Frustrating spins 3/2 on a strip of 5 edge-sharing triangles

All 7 sites have spin s = 3/2. H = Σ J Sᵢ·Sⱼ over 11 bonds:
J = 4 on 2–3, 5–6
J = 1 on 1–2, 2–4, 4–6, 6–7
J = x on 1–3, 3–4, 3–5, 4–5, 5–7
As x rises from 0, bound the first point x* at which the ground state's total spin changes.

Bounds are rounded outwards (lower ones down, upper ones up), and the intercepts and slopes of the states' lines are rounded up. Percentages come from the printed bounds.

Write H = A + xB. For x ≤ 0, Lieb–Mattis applies to the sublattices {1,3,4,5,7} and {2,6}, of spins 5×3/2 = 15/2 and 2×3/2 = 3, so S = 9/2. Let E be the lowest energy with S = 9/2, and F that of the other 10 sectors. Certified diagonalization (0.1 s) gives, at x = 0:
S | multiplets | energy ≥ | slope ⟨B⟩ ≤
1/2 | 210 | −32.757 | 3.743
3/2 | 364 | −33.625 | 5.118
5/2 | 426 | −34.249 | 6.358
7/2 | 400 | −34.826 | 7.577
9/2 | 315 | −35.369 | 8.787
11/2 | 210 | −28.670 | 8.982
13/2 | 119 | −21.344 | 8.056
15/2 | 56 | −11.354 | 9.310
The 3 sectors left out have energy ≥ −0.857.

Split B into solvable pieces, with S(…) summing spins:
  0.5 S(3,4,5)² ≥ 0.5×(1/2)×(3/2) = 0.375
  S₁·S₃ ≥ −(3/2)×(3/2 + 1) = −3.75; likewise S₅·S₇
Subtract the squares' s(s+1) terms, 1.5×3.75 = 5.625. So B ≥ 0.375 − 2×3.75 − 5.625 = −12.75. By Weyl, F ≥ −34.826 − 12.75x while E's state at x = 0 gives E ≤ −35.368 + 8.787x, so x* ≥ 0.542/21.537 ≥ 0.0251.

E and F are concave, so they lie above their chords and below their states' lines ⟨A⟩ + x⟨B⟩. The spin holds while one of E's lines is under F's chords, and has changed once one of F's lines is under E's chords. A coarse scan first finds the spin changed at x = 0.5, so start there.
x = 0.5: E ≥ −31.643 with line −34.361 + 5.439x, and F ≥ −31.748 (S = 7/2) with line −33.703 + 3.912x.
  −35.368 + 8.787x minus F's chord is −0.542 at 0 and 0.7735 at 0.5, so x* ≥ 0.5×0.542/1.3155 ≥ 0.20.
  −33.703 + 3.912x minus E's chord is 1.666 at 0 and −0.104 at 0.5, so x* ≤ 0.5×1.666/1.77 ≤ 0.48.
x = 0.3: E ≥ −32.93 with line −35.115 + 7.288x, and F ≥ −32.76 (S = 7/2) with line −34.557 + 5.996x.
  [0, 0.3] is safe: at worst, at 0.3, −32.928 < −32.760.
  −35.115 + 7.288x minus F's chord is −0.1686 at 0.3 and 0.277 at 0.5, so x* ≥ 0.3 + 0.2×0.1686/0.4456 ≥ 0.375.
  −33.703 + 3.912x minus E's chord is 0.4006 at 0.3 and −0.104 at 0.5, so x* ≤ 0.3 + 0.2×0.4006/0.5046 ≤ 0.459.
x = 0.4: E ≥ −32.24 with line −34.829 + 6.474x, and F ≥ −32.202 (S = 7/2) with line −34.244 + 5.107x.
  [0.3, 0.4] is safe: at worst, at 0.4, −32.239 < −32.202.
  −34.829 + 6.474x minus F's chord is −0.0374 at 0.4 and 0.156 at 0.5, so x* ≥ 0.4 + 0.1×0.0374/0.1934 ≥ 0.419.
  −34.244 + 5.107x minus E's chord is 0.0388 at 0.4 and −0.0475 at 0.5, so x* ≤ 0.4 + 0.1×0.0388/0.0863 ≤ 0.445.
x = 0.46: E ≥ −31.8689 with line −34.5741 + 5.881x, and F ≥ −31.9151 (S = 7/2) with line −33.9537 + 4.4321x.
  −34.829 + 6.474x minus F's chord is −0.0374 at 0.4 and 0.06414 at 0.46, so x* ≥ 0.4 + 0.06×0.0374/0.10154 ≥ 0.422.
  −33.9537 + 4.4321x minus E's chord is 0.05914 at 0.4 and −0.046034 at 0.46, so x* ≤ 0.4 + 0.06×0.05914/0.105174 ≤ 0.434.
x = 0.43: E ≥ −32.05 with line −34.7107 + 6.1879x, and F ≥ −32.0534 (S = 7/2) with line −34.1106 + 4.7845x.
  −34.7107 + 6.1879x minus F's chord is −0.03354 at 0.4 and 0.003497 at 0.43, so x* ≥ 0.4 + 0.03×0.03354/0.037037 ≥ 0.4271.
  −34.1106 + 4.7845x minus E's chord is 0.0432 at 0.4 and −0.003265 at 0.43, so x* ≤ 0.4 + 0.03×0.0432/0.046465 ≤ 0.4279.

So 0.4271 ≤ x* ≤ 0.4279. The width is 0.19% of the lower end, and Weyl's bound reached 5.9% of that end. To first order in x, S = 7/2 would cross at (−34.826 + 35.369)/(8.787 − 7.577) ≈ 0.449. Classical spins start to cant near 0.262. Further diagonalization finds a ground state with S = 7/2 at x = 0.429, 0.5 and 1; S = 5/2 at x = 1.5 and 2; S = 3/2 at x = 3, 5 and 10.